²⁷Al in Elliott's model with spin–orbit coupling: Casimir bounds

²⁷Al is modelled as five protons and six neutrons in the sd shell, a finite basis of six oscillator orbitals, outside ¹⁶O. In MeV,
H = −0.02 Q·Q − Σl·s,
where Q = Σ √(16π/5) r²Y₂ is Elliott's quadrupole operator within the shell (oscillator length 1), and Σl·s is the spin–orbit coupling. Bound the ground-state energy E.

Bounds are rounded outwards (lower ones down, upper ones up). Gaps come from the printed numbers.

E is at least the sum of the terms' separate minima, which group theory bounds. Q·Q = 4C − 3L(L + 1) ≤ 4C, with the SU(3) Casimir C = λ² + μ² + λμ + 3λ + 3μ. The orbital symmetry is a Young diagram of 11 boxes, with at most four columns (for the four spin–isospin states). Its greatest C comes from giving its rows to orbitals (n_z, n_x, n_y) in an extreme order, with λ = Σ(n_z − n_x) and μ = Σ(n_x − n_y). For [4 4 3],
4·(2,0,0) + 4·(1,1,0) + 3·(1,0,1) = (15, 4, 3), so (λ, μ) = (11, 1) and C = 169.
Another order gives 4·(2,0,0) + 4·(1,1,0) + 3·(0,2,0) = (12, 10, 0), so (λ, μ) = (2, 10) and C = 160.
The best eight of the 16 diagrams are:
diagram | quanta | (λ, μ) | C | −0.08 C
[4 4 3] | (15, 4, 3) | (11, 1) | 169 | −13.52
[4 4 2 1] | 4·(2,0,0) + 4·(1,1,0) + 2·(1,0,1) + (0,2,0) = (14, 6, 2) | (8, 4) | 148 | −11.84
[4 3 3 1] | 4·(2,0,0) + 3·(1,1,0) + 3·(1,0,1) + (0,2,0) = (14, 5, 3) | (9, 2) | 136 | −10.88
[4 4 1 1 1] | 4·(2,0,0) + 4·(1,1,0) + (1,0,1) + (0,2,0) + (0,1,1) = (13, 7, 2) | (6, 5) | 124 | −9.92
[4 3 2 2] | 4·(2,0,0) + 3·(1,1,0) + 2·(1,0,1) + 2·(0,2,0) = (13, 7, 2) | (6, 5) | 124 | −9.92
[4 3 2 1 1] | 4·(2,0,0) + 3·(1,1,0) + 2·(1,0,1) + (0,2,0) + (0,1,1) = (13, 6, 3) | (7, 3) | 109 | −8.72
[3 3 3 2] | 3·(2,0,0) + 3·(1,1,0) + 3·(0,2,0) + 2·(1,0,1) = (11, 9, 2) | (2, 7) | 94 | −7.52
[4 2 2 2 1] | 4·(2,0,0) + 2·(1,1,0) + 2·(1,0,1) + 2·(0,2,0) + (0,1,1) = (12, 7, 3) | (5, 4) | 88 | −7.04

Next, l·s is 1 in d5/2, 0 in s1/2 and −3/2 in d3/2. Filling in that order with protons and with neutrons, Σl·s ≤ [5·1] + [6·1] = 11. Together, E ≥ −13.52 − 1·11 = −24.52 MeV.

The density-matrix conditions DQG (⟨O†O⟩ ≥ 0 for O quadratic in the nucleon operators) and T1, T2 (⟨O†O + OO†⟩ ≥ 0 for cubic O), averaged over isospin with ⟨T²⟩ ≥ 3/4, treat the terms together. The caps Q·Q ≤ 676 and Σl·s ≤ 11 can be added to them. Gaps to the best upper bound are shares of the quadrupole energy's cap, 13.52 MeV, and the relaxations' means are uncertified.
method | bound | gap | ⟨Q·Q⟩ | ⟨Σl·s⟩ | time
separate minima | ≥ −24.52 | 61% | – | – | –
DQG | ≥ −21.46 | 39% | 967.55 | 2.11 | 70 ms
DQG, caps | ≥ −19.93 | 27% | 676.00 | 6.41 | 70 ms
DQG, T1, T2 | ≥ −17.74 | 11% | 550.04 | 6.73 | 0.7 s
DQG, T1, T2, caps | ≥ −17.74 | 11% | 550.04 | 6.73 | 0.8 s
Hartree–Fock | ≤ −15.16 | – | 394.69 | 7.28 | 0.2 s
diagonalization | ≤ −16.23 | – | 463.18 | 6.97 | 10 s

The DQG optimum exceeds Q·Q's cap by 291.55. Adding one cap alone raises its bound to −19.93 for Q·Q, and the other changes nothing to these digits. With T1 and T2, the caps add nothing to these digits. In the best trial state, the terms fall short of their caps by 0.02·(676 − 463.18) ≈ 4.26 MeV (Q·Q) and 1·(11 − 6.97) ≈ 4.03 MeV (Σl·s). In all, −17.74 ≤ E ≤ −16.23 MeV, with the lower bound from the row for DQG, T1 and T2, whose own certificate isn't printed. Since no other term can pass its cap, the ground state has ⟨Q·Q⟩ ≥ (16.23 − 1·11)/0.02 ≥ 261.